Frustration among 13 commuting Pauli strings on six qubits

Each site has a spin ½ with Pauli matrices X, Y, Z, and a string is a product of these. Using the relations among its commuting terms, find the lowest eigenvalue E₀ of
  (a) H = 2Z₁X₂ − 3X₅Z₆ − 2X₁Z₂Z₃ − Y₁Y₂Z₃ − 3Z₁X₃Z₄ − Z₃Y₄X₅ + 2Z₃Y₄Z₆ − 3Z₄Z₅X₆ + 3Y₁Y₂Y₄Z₆ + 3Z₁Y₃X₄Z₆ − X₂Y₃X₄Z₆ + 2X₂X₃Z₅X₆ + 3Z₃X₄Z₅Y₆
  (b) H = Y₁X₂ + 2Z₅X₆ + X₁Y₂Z₃ − 2Y₁X₃X₄ − X₂X₃X₄ − 2Z₃Z₄X₆ − X₄Y₅Z₆ − X₄X₅Y₆ − 2Z₁Z₂Z₄Z₅ + Z₁Z₂Z₄X₆ + 2X₂X₃X₅Y₆ − X₂X₃Y₅Z₆ − Z₃Y₄X₅Z₆
  (c) H = −Z₁Z₂ + 2X₅X₆ + X₁X₂X₃ − Z₂Z₃X₄ + X₃Z₄X₆ + 3X₄Z₅Z₆ + 3X₄Y₅Y₆ − 3Y₁X₂Y₃X₄ − Y₁Y₂Z₄X₆ − 2Z₁Z₂X₅X₆ − 2Z₂Y₃Y₄X₆ + 3Z₂Z₃Y₅Y₆ + X₃Y₄Y₅Z₆
  (d) H = −Z₁X₂ + Z₅Z₆ + Y₁Y₂Z₃ − Z₁Y₃Z₄ + Z₃X₄Z₆ − Z₄Y₅X₆ + X₁Y₂X₃Z₄ − Z₁X₃Y₄Z₅ + Z₁X₃Y₄Z₆ − Z₁Y₃Y₅X₆ − X₂X₃Y₄Z₅ − X₂Y₃X₅Y₆ − Z₃Y₄X₅X₆

(a) Give each string the sign that H favours: g₁ = −Z₁X₂, g₂ = X₅Z₆, g₃ = X₁Z₂Z₃, g₄ = Y₁Y₂Z₃, g₅ = Z₁X₃Z₄, g₆ = Z₃Y₄X₅, g₇ = −Z₃Y₄Z₆, g₈ = Z₄Z₅X₆, g₉ = −Y₁Y₂Y₄Z₆, g₁₀ = −Z₁Y₃X₄Z₆, g₁₁ = X₂Y₃X₄Z₆, g₁₂ = −X₂X₃Z₅X₆, g₁₃ = −Z₃X₄Z₅Y₆. With the projectors uₖ = (1 − gₖ)/2,
  H = −29 + 4u₁ + 6u₂ + 4u₃ + 2u₄ + 6u₅ + 2u₆ + 4u₇ + 6u₈ + 6u₉ + 6u₁₀ + 2u₁₁ + 4u₁₂ + 6u₁₃.

Where a product is −1, at least one factor is −1. Among the frustrated products are
  g₁g₃g₄ = (−Y₁Y₂Z₃)(Y₁Y₂Z₃) = −1, so u₁ + u₃ + u₄ ≥ 1
  g₂g₆g₇ = (Z₃Y₄Z₆)(−Z₃Y₄Z₆) = −1, so u₂ + u₆ + u₇ ≥ 1
  g₅g₇g₁₀ = (Z₁Y₃X₄Z₆)(−Z₁Y₃X₄Z₆) = −1, so u₅ + u₇ + u₁₀ ≥ 1
With weights 2, 2 and 2 they add up to 2u₁ + 2u₂ + 2u₃ + 2u₄ + 2u₅ + 2u₆ + 4u₇ + 2u₁₀ ≥ 6. No coefficient exceeds H's, so E₀ ≥ −29 + 6 = −23.

The strings g₁, g₂, g₃, g₅, g₆ and g₈ are independent, so some state has g₁ = g₂ = g₃ = g₅ = g₆ = g₈ = 1. In it
  g₄ = −g₁g₃ = −1
  g₇ = −g₂g₆ = −1
  g₉ = g₁g₂g₃g₆ = 1
  g₁₀ = g₂g₅g₆ = 1
  g₁₁ = g₁g₂g₅g₆ = 1
  g₁₂ = g₁g₅g₈ = 1
  g₁₃ = g₂g₆g₈ = 1
It pays for g₄ and g₇, and has energy −29 + 2 + 4 = −23. The bounds meet, so E₀ = −23.

(b) Let g₁ = −Y₁X₂, g₂ = −Z₅X₆, g₃ = −X₁Y₂Z₃, g₄ = Y₁X₃X₄, g₅ = X₂X₃X₄, g₆ = Z₃Z₄X₆, g₇ = X₄Y₅Z₆, g₈ = X₄X₅Y₆, g₉ = Z₁Z₂Z₄Z₅, g₁₀ = −Z₁Z₂Z₄X₆, g₁₁ = −X₂X₃X₅Y₆, g₁₂ = X₂X₃Y₅Z₆, g₁₃ = Z₃Y₄X₅Z₆. Then
  H = −18 + 2u₁ + 4u₂ + 2u₃ + 4u₄ + 2u₅ + 4u₆ + 2u₇ + 2u₈ + 4u₉ + 2u₁₀ + 4u₁₁ + 2u₁₂ + 2u₁₃.

Among the frustrated products are
  g₂g₁₁g₁₂ = (−X₂X₃Y₅Z₆)(X₂X₃Y₅Z₆) = −1, so u₂ + u₁₁ + u₁₂ ≥ 1
  g₆g₈g₁₃ = (−Z₃Y₄X₅Z₆)(Z₃Y₄X₅Z₆) = −1, so u₆ + u₈ + u₁₃ ≥ 1
  g₁g₃g₆g₁₀ = (Z₁Z₂Z₃)(Z₃Z₄X₆)(−Z₁Z₂Z₄X₆) = (Z₁Z₂Z₄X₆)(−Z₁Z₂Z₄X₆) = −1, so u₁ + u₃ + u₆ + u₁₀ ≥ 1
  g₂g₅g₇g₁₁ = (−X₂X₃X₄Z₅X₆)(X₄Y₅Z₆)(−X₂X₃X₅Y₆) = (X₂X₃X₅Y₆)(−X₂X₃X₅Y₆) = −1, so u₂ + u₅ + u₇ + u₁₁ ≥ 1
With weights 2, 2, 2 and 2 they add up to 2u₁ + 4u₂ + 2u₃ + 2u₅ + 4u₆ + 2u₇ + 2u₈ + 2u₁₀ + 4u₁₁ + 2u₁₂ + 2u₁₃ ≥ 8, so E₀ ≥ −18 + 8 = −10.

The strings g₁, g₂, g₃, g₄, g₆ and g₇ are independent, so some state has g₁ = g₂ = g₃ = g₄ = g₇ = 1, g₆ = −1. In it
  g₅ = −g₁g₄ = −1
  g₈ = g₂g₇ = 1
  g₉ = −g₁g₂g₃g₆ = 1
  g₁₀ = −g₁g₃g₆ = 1
  g₁₁ = g₁g₂g₄g₇ = 1
  g₁₂ = −g₁g₄g₇ = −1
  g₁₃ = −g₂g₆g₇ = 1
It pays for g₅, g₆ and g₁₂, and has energy −18 + 2 + 4 + 2 = −10. The bounds meet, so E₀ = −10.

(c) Let g₁ = Z₁Z₂, g₂ = −X₅X₆, g₃ = −X₁X₂X₃, g₄ = Z₂Z₃X₄, g₅ = −X₃Z₄X₆, g₆ = −X₄Z₅Z₆, g₇ = −X₄Y₅Y₆, g₈ = Y₁X₂Y₃X₄, g₉ = Y₁Y₂Z₄X₆, g₁₀ = Z₁Z₂X₅X₆, g₁₁ = Z₂Y₃Y₄X₆, g₁₂ = −Z₂Z₃Y₅Y₆, g₁₃ = −X₃Y₄Y₅Z₆. Then
  H = −24 + 2u₁ + 4u₂ + 2u₃ + 2u₄ + 2u₅ + 6u₆ + 6u₇ + 6u₈ + 2u₉ + 4u₁₀ + 4u₁₁ + 6u₁₂ + 2u₁₃.

Among the frustrated products are
  g₁g₂g₁₀ = (−Z₁Z₂X₅X₆)(Z₁Z₂X₅X₆) = −1, so u₁ + u₂ + u₁₀ ≥ 1
  g₄g₅g₁₁ = (−Z₂Y₃Y₄X₆)(Z₂Y₃Y₄X₆) = −1, so u₄ + u₅ + u₁₁ ≥ 1
  g₁₁g₁₂g₁₃ = (X₃Y₄Y₅Z₆)(−X₃Y₄Y₅Z₆) = −1, so u₁₁ + u₁₂ + u₁₃ ≥ 1
  g₃g₆g₈g₁₀g₁₂ = (X₁X₂X₃X₄Z₅Z₆)(Y₁X₂Y₃X₄)(Z₁Z₂X₅X₆)(−Z₂Z₃Y₅Y₆) = (−Z₁Z₃Z₅Z₆)(Z₁Z₂X₅X₆)(−Z₂Z₃Y₅Y₆) = (Z₂Z₃Y₅Y₆)(−Z₂Z₃Y₅Y₆) = −1, so u₃ + u₆ + u₈ + u₁₀ + u₁₂ ≥ 1
With weights 2, 2, 2 and 2 they add up to 2u₁ + 2u₂ + 2u₃ + 2u₄ + 2u₅ + 2u₆ + 2u₈ + 4u₁₀ + 4u₁₁ + 4u₁₂ + 2u₁₃ ≥ 8, so E₀ ≥ −24 + 8 = −16.

The strings g₁, g₂, g₃, g₄, g₅ and g₆ are independent, so some state has g₁ = g₂ = g₃ = g₄ = g₆ = 1, g₅ = −1. In it
  g₇ = g₂g₆ = 1
  g₈ = g₁g₃g₄ = 1
  g₉ = −g₁g₃g₅ = 1
  g₁₀ = −g₁g₂ = −1
  g₁₁ = −g₄g₅ = 1
  g₁₂ = g₂g₄g₆ = 1
  g₁₃ = g₂g₅g₆ = −1
It pays for g₅, g₁₀ and g₁₃, and has energy −24 + 2 + 4 + 2 = −16. The bounds meet, so E₀ = −16.

(d) Let g₁ = Z₁X₂, g₂ = −Z₅Z₆, g₃ = −Y₁Y₂Z₃, g₄ = Z₁Y₃Z₄, g₅ = −Z₃X₄Z₆, g₆ = Z₄Y₅X₆, g₇ = −X₁Y₂X₃Z₄, g₈ = Z₁X₃Y₄Z₅, g₉ = −Z₁X₃Y₄Z₆, g₁₀ = Z₁Y₃Y₅X₆, g₁₁ = X₂X₃Y₄Z₅, g₁₂ = X₂Y₃X₅Y₆, g₁₃ = Z₃Y₄X₅X₆. Then
  H = −13 + 2u₁ + 2u₂ + 2u₃ + 2u₄ + 2u₅ + 2u₆ + 2u₇ + 2u₈ + 2u₉ + 2u₁₀ + 2u₁₁ + 2u₁₂ + 2u₁₃.

Among the frustrated products are
  g₄g₅g₉ = (Z₁X₃Y₄Z₆)(−Z₁X₃Y₄Z₆) = −1, so u₄ + u₅ + u₉ ≥ 1
  g₂g₁₁g₁₂g₁₃ = (−X₂X₃Y₄Z₆)(X₂Y₃X₅Y₆)(Z₃Y₄X₅X₆) = (−Z₃Y₄X₅X₆)(Z₃Y₄X₅X₆) = −1, so u₂ + u₁₁ + u₁₂ + u₁₃ ≥ 1
With weights 2 and 2 they add up to 2u₂ + 2u₄ + 2u₅ + 2u₉ + 2u₁₁ + 2u₁₂ + 2u₁₃ ≥ 4, so E₀ ≥ −13 + 4 = −9.

The strings g₁, g₂, g₃, g₄, g₅ and g₆ are independent, so some state has g₁ = g₂ = g₃ = g₄ = g₆ = 1, g₅ = −1. In it
  g₇ = g₃g₄ = 1
  g₈ = −g₂g₄g₅ = 1
  g₉ = −g₄g₅ = 1
  g₁₀ = g₄g₆ = 1
  g₁₁ = −g₁g₂g₄g₅ = 1
  g₁₂ = −g₁g₂g₄g₆ = −1
  g₁₃ = −g₂g₅g₆ = 1
It pays for g₅ and g₁₂, and has energy −13 + 2 + 2 = −9. The bounds meet, so E₀ = −9.